Classical spins with Kitaev, off-diagonal and single-ion terms on the fcc lattice, with J₁, K₁, Γ₁ and A

The infinite fcc lattice consists of the integer points (x, y, z) with x + y + z even, with metric R² = x² + y² + z². Each site has a classical unit vector S in three dimensions, and each pair of class 1 has the energy J₁ S·S′ + K₁ S_γS′_γ − Γ₁ n_αn_β(S_αS′_β + S_βS′_α). For the separation (x, y, z) from S to S′, n is the shortest integer vector along it, γ is the axis on which n vanishes, and α, β are the axes on which n is not zero. Each site adds A S_z².

class | R² | example | pairs per site
1 | 2 | (0,0,0) to (1,1,0) | 6

Bound the ground-state energy per site, E₀, for (J₁, K₁, Γ₁, A) = (5, 3, −6, 1), (−6, −2, 6, −3), (2, 6, 5, 3) and (−1, 4, −5, −1).

Decimal bounds are rounded outwards (lower ones down, upper ones up). Gaps come from the printed bounds.

The Luttinger–Tisza method relaxes |S| = 1 on every site to ⟨|S|²⟩ = 1 on average. The energy is then a quadratic form in Fourier modes, so E₀ ≥ min λ(k), where λ is the lowest eigenvalue of Λ = ½ Σ M e^(ik·r), summed over the separations r, with M the matrix of a bond S·MS′ (and twice the single-ion matrix at r = 0). Here k·r = ux + vy + wz. The nonzero upper entries are
Λ(x,x) = 2J₁(cos u cos v + cos u cos w + cos v cos w) + 2K₁ cos v cos w
Λ(x,y) = 2Γ₁ sin u sin v
Λ(x,z) = 2Γ₁ sin u sin w
Λ(y,y) = 2J₁(cos u cos v + cos u cos w + cos v cos w) + 2K₁ cos u cos w
Λ(y,z) = 2Γ₁ sin v sin w
Λ(z,z) = 2J₁(cos u cos v + cos u cos w + cos v cos w) + 2K₁ cos u cos v + A

Symmetric points of the zone, with some exact eigenvalues, are:
k₁ = (0°, 0°, 0°): 6J₁ + 2K₁ (×2), 6J₁ + 2K₁ + A
k₂ = (180°, 0°, 0°): −2J₁ − 2K₁, A − 2J₁ − 2K₁, 2K₁ − 2J₁
k₃ = (0°, 0°, 180°): −2J₁ − 2K₁ (×2), 2K₁ + A − 2J₁
k₄ = (180°, 0°, 90°): A − 2J₁ − 2K₁, −2J₁ (×2)
k₅ = (90°, 90°, 90°): −2Γ₁, and two more

For (5, 3, −6, 1), the largest singular value of M is 11 in class 1, and the single-ion term is at least 0, so term by term E₀ ≥ −6·11 = −66.
In floating point, λ = 36, −16, −16, −15, −23.6728 at the symmetric points. The least found is −23.6728, at k₅. A grid of N steps along each reciprocal period misses at most B(2π/N)²/8, where B sums bounds on Λ's second derivatives in those phases. With B = 90, the grids N = 8, 64, 8192 (refined only where needed, in interval arithmetic) each have the least λ = −23.67278, and so prove E₀ ≥ −30.7, −23.79, −23.6728, in 0.7 s.
Collinear spins with periods (1,0,1), (0,1,1), (1,1,−2), pointing along [−1165,−1165,1133] at (0,0,0); [1165,1165,−1133] at (2,0,0), have energies per site, coupling by coupling, of (0, 0, −23.99385, 0.32107) and E ≤ −23.6727. So −23.6728 ≤ E₀ ≤ −23.6727. Relative to the size of the upper bound, the gaps were 179% (terms) and 0.00042% (Luttinger–Tisza, all from the grid and rounding).

For (−6, −2, 6, −3), the largest singular value of M is 12 in class 1, and the single-ion term is at least −3, so term by term E₀ ≥ −6·12 − 3 = −75.
Here λ = −43, 8, 5, 12, −14.0540 at the symmetric points. The least found is −43, at k₁. With B = 96, the grids N = 8, 64, 8192 each have the least λ = −43, and so prove E₀ ≥ −50.5, −43.12, −43.0001, in 0.1 s.
Parallel spins along (0,0,−1) have energies (−36, −4, 0, −3) and E = −43. So −43.0001 ≤ E₀ ≤ −43. The gaps were 74% (terms) and 0.00023% (Luttinger–Tisza, all from the grid and rounding).

For (2, 6, 5, 3), the largest singular value of M is 8 in class 1, and the single-ion term is at least 0, so term by term E₀ ≥ −6·8 = −48.
Here λ = 24, −16, −16, −13, −10 at the symmetric points. The least found is −120/7, at k = (44.4°, 44.4°, 180°). With B = 66, the grids N = 8, 64, 8192 have the least λ = −17.1421, −17.1421, −17.14286, and so prove E₀ ≥ −22.3, −17.222, −17.1429, in 0.5 s. The eigenvector there is linearly polarized.
Collinear spins with periods (1,0,1), (1,0,−1), (0,2,0), pointing along [1,0,0] at (0,0,0); [−1,0,0] at (1,1,0), have energies (−4, −12, 0, 0) and E = −16. So −17.1429 ≤ E₀ ≤ −16. The gaps were 200% (terms) and 7.1% (Luttinger–Tisza).

For (−1, 4, −5, −1), the largest singular value of M is 6 in class 1, and the single-ion term is at least −1, so term by term E₀ ≥ −6·6 − 1 = −37.
Here λ = 1, −7, −6, −7, −20.3408 at the symmetric points. The least found is −20.3408, at k₅. With B = 45, the grids N = 8, 64, 8192 each have the least λ = −20.3408, and so prove E₀ ≥ −23.9, −20.396, −20.3409, in 0.3 s.
Collinear spins with periods (1,0,1), (0,1,1), (1,1,−2), pointing along [571,571,−590] at (0,0,0); [−571,−571,590] at (2,0,0), have energies (0, 0, −19.9928, −0.3480) and E ≤ −20.3408. So −20.3409 ≤ E₀ ≤ −20.3408. The gaps were 82% (terms) and 0.00049% (Luttinger–Tisza, all from the grid and rounding).